Moment hierarchy for the transverse-field Ising ferromagnet on a partly triangle-decorated trellis lattice, J = (−0.5, −1, −0.5, −1), h = 2

Spins 1/2 with Pauli matrices X, Y, Z sit on the infinite trellis lattice with an extra site joined to both ends of each bond of one kind. Its 2D cell has four sites (A1, A2, B1, B2), and A1(1,0) is A1 shifted by (1,0) cells. Each cell's nine bonds form four symmetry classes:
class 1, J₁ = −0.5: A1–A1(1,0), A2–A2(1,0) (original bonds, making chains)
class 2, J₂ = −1: A1–A2, A1–A2(1,0) (original bonds, making chains)
class 3, J₃ = −0.5: A1–B1, A1–B2, A2–B1(−1,0), A2–B2 (making chains)
class 4, J₄ = −1: A1–A2(0,1) (original bonds, making dimers)
H = Σ J ZᵢZⱼ − h Σ Xᵢ counts each bond once, with h = 2. Bound the ground-state energy per site, e.

Bounds and proved ranges are rounded outwards (lower ends down, upper ends up). Gaps and percentages come from the printed numbers.

Let z₁, z₂, z₃, z₄ be the means of ⟨ZZ⟩ over each class and x(A), x(B) those of ⟨X⟩ over each letter's sites. Then e = −0.25 z₁ − 0.5 z₂ − 0.5 z₃ − 0.25 z₄ − x(A) − x(B). Squares give a first bound. Products are symmetrized, so that anticommuting strings cancel, and a string outside H is bounded by ±1.
Call A1 site 0 and A1(1,0), A1(−1,0), A2, A2(1,0), B1, B2, A2(0,1) sites 1 to 7, with T₁ = Z₀Z₁+Z₀Z₂, T₂ = Z₀Z₃+Z₀Z₄, T₃ = Z₀Z₅+Z₀Z₆, T₄ = Z₀Z₇ and T₅ = X₀. For V = −1.54 + 0.17 T₁ + 0.32 T₂ + 0.26 T₄ + T₅,
  0 ≤ V² = 2.3716 − 0.5236 T₁ − 0.9856 T₂ − 0.8008 T₄ − 3.08 T₅ + 0.0289 T₁² + 0.1088 T₁T₂ + 0.0884 T₁T₄ + 0.34 T₁T₅ + 0.1024 T₂² + 0.1664 T₂T₄ + 0.64 T₂T₅ + 0.0676 T₄² + 0.52 T₄T₅ + T₅².
On average T₁ = 2z₁, T₂ = 2z₂, T₄ = z₄, T₅ = x(A), T₁² ≤ 4, T₁T₂ ≤ 2 + 2z₂, T₁T₄ ≤ 2, T₁T₅ = 0, T₂² = 2 + 2z₁, T₂T₄ ≤ 2, T₂T₅ = 0, T₄² = 1, T₄T₅ = 0 and T₅² = 1, so −0.8424 z₁ − 1.7536 z₂ − 0.8008 z₄ − 3.08 x(A) ≥ −4.4868.
Call B1 site 0 and A1, A2(1,0) sites 1 to 2, with T₁ = Z₀Z₁+Z₀Z₂ and T₂ = X₀. For V = −1.1 + 0.25 T₁ + T₂,
  0 ≤ V² = 1.21 − 0.55 T₁ − 2.2 T₂ + 0.0625 T₁² + 0.5 T₁T₂ + T₂².
On average T₁ = 2z₃, T₂ = x(B), T₁² = 2 + 2z₂, T₁T₂ = 0 and T₂² = 1, so 0.125 z₂ − 1.1 z₃ − 2.2 x(B) ≥ −2.335.
Multiplying by 0.3122 and 5/11 and adding gives e ≥ −2.46215 + R, with the remainder R = 0.013 z₁ − 0.00935 z₂ + 0.00001 z₄ − 0.03843 x(A) (rounded away from zero). Since z₁ ≥ −1, z₂ ≤ 1, z₄ ≥ −1 and x(A) ≤ 1, R ≥ −0.06079. So e ≥ −2.5230.

Any state bounds e from above. These repeat a unit along the given cell vectors, perhaps with commuting or disjoint gates on top, so that interval arithmetic can evaluate them on the infinite lattice.
optimized unit | repeated by | e ≤
four unentangled spins | (1,0) (0,1) | −2.3426
four spins with 9 commuting gates exp(−iθSᶻSᶻ), one a bond, in local axes | (1,0) (0,1) | −2.3490
one 16-site cluster | (2,0) (0,2) | −2.3477
one 16-site cluster joined by two 4-site gates | (3,−1) (1,1) | −2.3491

The matrix ⟨P†Q⟩ over any list of operators is positive semidefinite in every state. A ground state averaged over symmetries keeps its energy, so entries can be equated under translations and 4 point operations, and many vanish or coincide by spin symmetries and time reversal. Optimizing over the remaining entries, or moments, is a semidefinite program, whose dual certificate is verified in interval arithmetic. Lists are centred on A1 and B1, with 1 included, and reach is the sum of an operator's sites' distances from the centre, in bonds. For example, with A1, A1(1,0), A2, B1 as sites 0 to 3, the matrix's real part includes
P \ Q | Z₀ | Z₁ | Z₂ | Z₃ | iY₀
Z₀ | 1 | z₁ | z₂ | z₃ | x(A)
Z₁ | z₁ | 1 | ⟨Z₁Z₂⟩ | ⟨Z₁Z₃⟩ | 0
Z₂ | z₂ | ⟨Z₁Z₂⟩ | 1 | ⟨Z₁Z₃⟩ | 0
Z₃ | z₃ | ⟨Z₁Z₃⟩ | ⟨Z₁Z₃⟩ | 1 | 0
iY₀ | x(A) | 0 | 0 | 0 | 1

rung | operators added (how many at each centre) | moments | e ≥ | relative gap to −2.3491 | seconds
1 | X, Y, Z to reach 1 (24+9); H's own bond strings to reach 1 (7+2) | 58 | −2.3950 | 2.0% | <0.1
2 | X, Y, Z to reach 2 (72+33); H's own bond strings to reach 4 (44+17) | 455 | −2.3752 | 1.1% | 0.2
3 | other Pauli strings on bonds to reach 2 (96+24) | 1274 | −2.3567 | 0.32% | 0.9
4 | X, Y, Z to reach 5 (402+303) | 4052 | −2.3536 | 0.19% | 26

Starting from rung 3's −2.3567, each group of operators is either dropped or extended by one shell, and the extensions' gains were used to choose rung 4:
operators | e ≥ if dropped | next reach (how many) | moments | e ≥ if extended
X, Y, Z | −2.3655 | 3 (153+93) | 1958 | −2.3547
H's own bond strings | −2.3570 | 5 (84+45) | 1730 | −2.3565
other Pauli strings on bonds | −2.3752 | not run | – | –
Dropping other Pauli strings on bonds costs most, 0.0185 or 243% of that rung's gap. Of the extensions that were run, that of X, Y, Z gains most, 0.002 or 26% of that rung's gap.

Rung 4 raises the −2.5230 worked out above to −2.3536, with a separate certificate that isn't printed. So −2.3536 ≤ e ≤ −2.3491, which is 0.0065 to 0.0110 below the unentangled state's −2.3426. Quantum Monte Carlo on 800 sites at temperature 1/10 gives an uncertified −2.3493 ± 0.0006. Minimizing and maximizing a mean under rung 3 and e ≤ −2.3491 bounds it too.
symmetry-averaged mean | rung 4, uncertified | best trial state | proved range
z₁ | 0.767 | 0.777 | 0.661 to 0.841
z₂ | 0.774 | 0.783 | 0.677 to 0.844
z₃ | 0.367 | 0.368 | not run
z₄ | 0.773 | 0.781 | not run
x(A) | 0.482 | 0.469 | not run
x(B) | 0.916 | 0.915 | 0.863 to 0.958
ZZ on A1–B1(−1,0) (2 steps) | 0.349 | not run | 0.238 to 0.449
ZZ on A1–B1(1,0) (2 steps) | 0.346 | not run | 0.234 to 0.449
ZZ on A1–B1(0,1) (3 steps) | 0.345 | not run | 0.229 to 0.452
ZZ on A1–B1(−2,0) (3 steps) | 0.344 | not run | not run
ZZ on A1–B1(1,1) (4 steps) | 0.342 | not run | not run

At other values of h, rung 3 and a state with commuting gates, its repeating unit and angles chosen afresh for each row, give these bounds, beside some of the rung's uncertified means:
h | e ≥ | e ≤ | relative gap | x(A) | x(B) | ZZ on A1–B1(−1,0)
0.5 | −1.5719 | −1.5718 | 0.0064% | 0.10 | 0.45 | 0.89
1 | −1.7614 | −1.7608 | 0.034% | 0.22 | 0.72 | 0.68
1.5 | −2.0300 | −2.0272 | 0.14% | 0.35 | 0.85 | 0.49
2.5 | −2.7325 | −2.7170 | 0.57% | 0.64 | 0.95 | 0.23
3 | −3.1525 | −3.1290 | 0.75% | 0.79 | 0.98 | 0.13
4 | −4.0878 | −4.0773 | 0.26% | 0.94 | 0.99 | 0.04